Two-sided bounds on the ionization energies of disiloxane

Disiloxane, H₆OSi₂, has the SMILES [SiH3]O[SiH3], whose order numbers its heavy atoms. The conformer taken has these (x, y, z) in Å and their images under x → −x and y → −y: Si1 (0, 1.62, 0), O2 (0, 0, 0), H on Si1 (−1.22, 2.09, −0.70), H on Si1 (0, 2.09, 1.41). Ĥ is the Coulomb Hamiltonian of 8 electrons (34 more are frozen) in 8 orbitals: 2a₂² 7b₂² 3b₁² 9a₁² of Hartree–Fock (RHF) in cc-pVDZ, and the span of their 4 most occupied MP2 natural virtuals. Its rounded integrals define a finite-basis problem, not the continuum one. Energies are in eV, with totals counted from E(RHF) = −656.284 Eh. The Fock levels are 2a₂ −13.25 (65% on H), 7b₂ −13.22 (65% on H), 3b₁ −12.03 (57% on H), 9a₁ −12.01 (57% on H), 10a₁ 13.71 (52% on H), 11a₁ 13.83 (32% on H), 4b₁ 13.86 (32% on H) and 8b₂ 14.21 (51% on H). Percentages are uncertified weights of orbitals on atoms (all H together) and, below, of vectors in excitations i → a of the RHF determinant (only the largest are listed).

ψ is the lowest of 468 ¹A₁ states (in C₂v). Bound the vertical ionization energies I₁ ≤ I₂ ≤ …, counted within each symmetry, to ²A₁, ²B₁ and ²B₂ states of H₆OSi₂⁺ in the same orbitals, with trial spaces of up to n + 1 holes and n particles (1h, 2h1p, …) and sharp floors under higher levels. Bounds are rounded outwards. Widths are taken from the printed bounds; other table entries, intermediate steps and diagnostics use unrounded values.

As exceptions, the intervals for I + ε and comparisons between bounds come from the printed numbers. In the tables, the Ritz value θ₁ is an upper bound, and so is rounded up.

A converged Temple bound fixes ψ's energy at −0.4858. Counted from there, Ritz values θ_j are upper bounds on I_j. Let W be the Gram matrix of their residuals, with W₁₁ = σ₁². Let β_m be level m + 1, rounded down after an untimed diagonalization and proved by a Cholesky factorization, so that I_(m+1) ≥ β_m. If θ_m < β_m, the eigenvalues of the m×m matrix θ_j δ_jk − W_jk/√((β_m − θ_j)(β_m − θ_k)) are lower bounds on I₁ to I_m (Lehmann; Temple for m = 1).

²A₁ has 594 states, beginning with 98% 9a₁ hole, 16% 3b₁ 9a₁ → 4b₁, 29% 3b₁² → 10a₁ and 44% 3b₁ 9a₁ → 4b₁, and β₁ = 28.40, β₂ = 28.78 and β₃ = 29.53. The bare 9a₁ hole has θ = 12.009 + 0.486, and 26% of its variance is from 2h1p terms; its largest part is 13% 2a₂ 3b₁ 9a₁ → 10a₁ 8b₂. At 4h3p, θ₁ = 11.907, θ₂ = 28.412, W₁₁ = 0.1281, W₂₂ = 0.2577 and |W₁₂| = 0.0001065. Temple gives I₁ ≥ 11.907 − 0.1281/(28.40 − 11.907) ≈ 11.89. For m = 2 the diagonal is 11.907 − 0.1281/16.873 = 11.90 and 28.412 − 0.2577/0.368 = 27.71, and the coupling 0.0001065/√(16.873×0.368) = 4.27×10⁻⁵, so I₁ ≥ 11.89 and I₂ ≥ 27.71.
space | size | ms | θ₁ | σ₁ | I₁ ≥ (m = 1) | I₁ ≥ (m = 2) | I₁ ≥ (m = 3) | I₂ without β₁
1h | 1 | 0.6 | 12.50 | 4.35 | 11.30 | – | – | –
2h1p | 17 | 0.9 | 12.26 | 3.67 | 11.41 | – | −66.68 | [−0.26, 28.98]
3h2p | 103 | 1 | 11.913 | 0.666 | 11.885 | −40.887 | 11.886 | [12.41, 28.65]
4h3p | 297 | 5 | 11.9071 | 0.358 | 11.8993 | 11.8994 | 11.8998 | [28.18, 28.42]
5h4p | 488 | 12 | 11.9055 | 0.0375 | 11.9053 | 11.9053 | 11.9053 | [28.362, 28.409]
At 3h2p, m = 2 is 1900 times looser than Temple.

²B₁ has 588 states, beginning with 98% 3b₁ hole, 19% 7b₂ 3b₁ → 8b₂, 39% 3b₁ 9a₁ → 10a₁ and 41% 3b₁ 9a₁ → 11a₁, and β₁ = 28.44, β₂ = 28.80 and β₃ = 29.55. The bare 3b₁ hole has θ = 12.032 + 0.486, and 26% of its variance is from 2h1p terms; its largest part is 12% 7b₂ 3b₁ 9a₁ → 10a₁ 8b₂. At 2h1p, Temple gives I₁ ≥ 12.277 − 3.702²/(28.44 − 12.277) ≈ 11.42.
space | size | ms | θ₁ | σ₁ | I₁ ≥ (m = 1) | I₁ ≥ (m = 2) | I₁ ≥ (m = 3)
1h | 1 | 0.5 | 12.52 | 4.37 | 11.31 | – | –
2h1p | 17 | 0.8 | 12.28 | 3.70 | 11.42 | – | −63.09
3h2p | 103 | 1 | 11.930 | 0.671 | 11.902 | −50.907 | 11.904
4h3p | 294 | 4 | 11.9245 | 0.367 | 11.9163 | 11.9164 | 11.9168
5h4p | 485 | 11 | 11.9228 | 0.0382 | 11.9226 | 11.9226 | 11.9226
At 3h2p, m = 2 is 2200 times looser than Temple.

²B₂ has 588 states, beginning with 98% 7b₂ hole, 26% 2a₂ 9a₁ → 4b₁, 21% 9a₁² → 8b₂ and 18% 7b₂ 9a₁ → 10a₁, and β₁ = 28.66, β₂ = 29.58 and β₃ = 30.12. The bare 7b₂ hole has θ = 13.217 + 0.486, and 23% of its variance is from 2h1p terms; its largest part is 13% 2a₂ 7b₂ 3b₁ → 10a₁ 8b₂. At 2h1p, Temple gives I₁ ≥ 13.474 − 3.784²/(28.66 − 13.474) ≈ 12.53.
space | size | ms | θ₁ | σ₁ | I₁ ≥ (m = 1) | I₁ ≥ (m = 2) | I₁ ≥ (m = 3)
1h | 1 | 0.6 | 13.71 | 4.30 | 12.46 | – | –
2h1p | 17 | 0.9 | 13.48 | 3.78 | 12.53 | −31.07 | –
3h2p | 103 | 1 | 13.106 | 0.696 | 13.074 | 13.074 | 4.806
4h3p | 294 | 4 | 13.0995 | 0.389 | 13.0896 | 13.0902 | 13.0905
5h4p | 485 | 11 | 13.0975 | 0.0413 | 13.0973 | 13.0973 | 13.0973
At 3h2p, m = 3 is 260 times looser than Temple.

The best bounds, including those from β, compare with Koopmans' theorem (ε is the Fock level, as rounded) as follows, for the distinct tabulated levels enclosed to within 2 eV:
state | largest part | I | width/I | Koopmans' −ε | I + ε
1 ²A₁ | 98% 9a₁ hole | [11.9053, 11.9055] | 0.0017% | 12.01 | [−0.1047, −0.1045]
1 ²B₁ | 98% 3b₁ hole | [11.9226, 11.9228] | 0.0017% | 12.03 | [−0.1074, −0.1072]
1 ²B₂ | 98% 7b₂ hole | [13.0973, 13.0975] | 0.0015% | 13.22 | [−0.1227, −0.1225]
2 ²A₁ | 16% 3b₁ 9a₁ → 4b₁ | [28.40, 28.409] | 0.032% | – | –